Frustrating spins 2 and 5/2 on an edge-capped square

Sites 1, 2, 3, 4 have spin s = 2; site 5 has spin s = 5/2. H = Σ J Sᵢ·Sⱼ over 6 bonds:
J = 1 on 1–4, 1–5, 2–3, 2–5
J = x on 1–2, 3–4
As x rises from 0, bound the first point x* at which the ground state's total spin changes.

Bounds are rounded outwards (lower ones down, upper ones up), and the intercepts and slopes of the states' lines are rounded up. Percentages come from the printed bounds.

Write H = A + xB. For x ≤ 0, Lieb–Mattis applies to the sublattices {1,2} and {3,4,5}, of spins 2×2 = 4 and 2×2 + 5/2 = 13/2, so S = 5/2. Let E be the lowest energy with S = 5/2, and F that of the other 10 sectors. Certified diagonalization (<0.1 s) gives, at x = 0:
S | multiplets | energy ≥ | slope ⟨B⟩ ≤
1/2 | 33 | −19.028 | −0.882
3/2 | 60 | −20.378 | 2.362
5/2 | 75 | −21.640 | 6.998
7/2 | 76 | −19.240 | 7.258
9/2 | 67 | −16.176 | 7.464
11/2 | 52 | −12.428 | 7.641
The 5 sectors left out have energy ≥ −7.967.

Split B into solvable pieces:
  S₁·S₂ ≥ −2×(2 + 1) = −6
  S₃·S₄ ≥ −2×(2 + 1) = −6
So B ≥ −6 − 6 = −12. By Weyl, F ≥ −20.378 − 12x while E's state at x = 0 gives E ≤ −21.639 + 6.998x, so x* ≥ 1.261/18.998 ≥ 0.0663.

E and F are concave, so they lie above their chords and below their states' lines ⟨A⟩ + x⟨B⟩. The spin holds while one of E's lines is under F's chords, and has changed once one of F's lines is under E's chords. A coarse scan first finds the spin changed at x = 0.5, so start there.
x = 0.5: E ≥ −19.173 with line −19.317 + 0.29x, and F ≥ −20.093 (S = 3/2) with line −18.961 − 2.262x.
  −21.639 + 6.998x minus F's chord is −1.261 at 0 and 1.953 at 0.5, so x* ≥ 0.5×1.261/3.214 ≥ 0.19.
  −18.961 − 2.262x minus E's chord is 2.679 at 0 and −0.919 at 0.5, so x* ≤ 0.5×2.679/3.598 ≤ 0.38.
x = 0.3: E ≥ −19.764 with line −21.26 + 4.991x, and F ≥ −19.919 (S = 3/2) with line −20.028 + 0.365x.
  −21.26 + 4.991x minus F's chord is −0.882 at 0 and 0.1563 at 0.3, so x* ≥ 0.3×0.882/1.0383 ≥ 0.254.
  −20.028 + 0.365x minus E's chord is 1.612 at 0 and −0.1545 at 0.3, so x* ≤ 0.3×1.612/1.7665 ≤ 0.274.
x = 0.26: E ≥ −19.973 with line −21.3992 + 5.4858x, and F ≥ −19.9414 (S = 3/2) with line −20.1384 + 0.7582x.
  [0, 0.26] is safe: at worst, at 0.26, −19.972 < −19.942.
  −21.3992 + 5.4858x minus F's chord is −0.031492 at 0.26 and 0.16554 at 0.3, so x* ≥ 0.26 + 0.04×0.031492/0.197032 ≥ 0.2663.
  −20.1384 + 0.7582x minus E's chord is 0.031732 at 0.26 and −0.14694 at 0.3, so x* ≤ 0.26 + 0.04×0.031732/0.178672 ≤ 0.2672.

So 0.2663 ≤ x* ≤ 0.2672. The width is 0.34% of the lower end, and Weyl's bound reached 25% of that end. To first order in x, S = 3/2 would cross at (−20.378 + 21.64)/(6.998 − 2.362) ≈ 0.272. Classical spins start to cant near 0.223. Further diagonalization finds a ground state with S = 3/2 at x = 0.268, 0.5, 1, 1.5, 2 and 3; S = 5/2 at x = 5 and 10.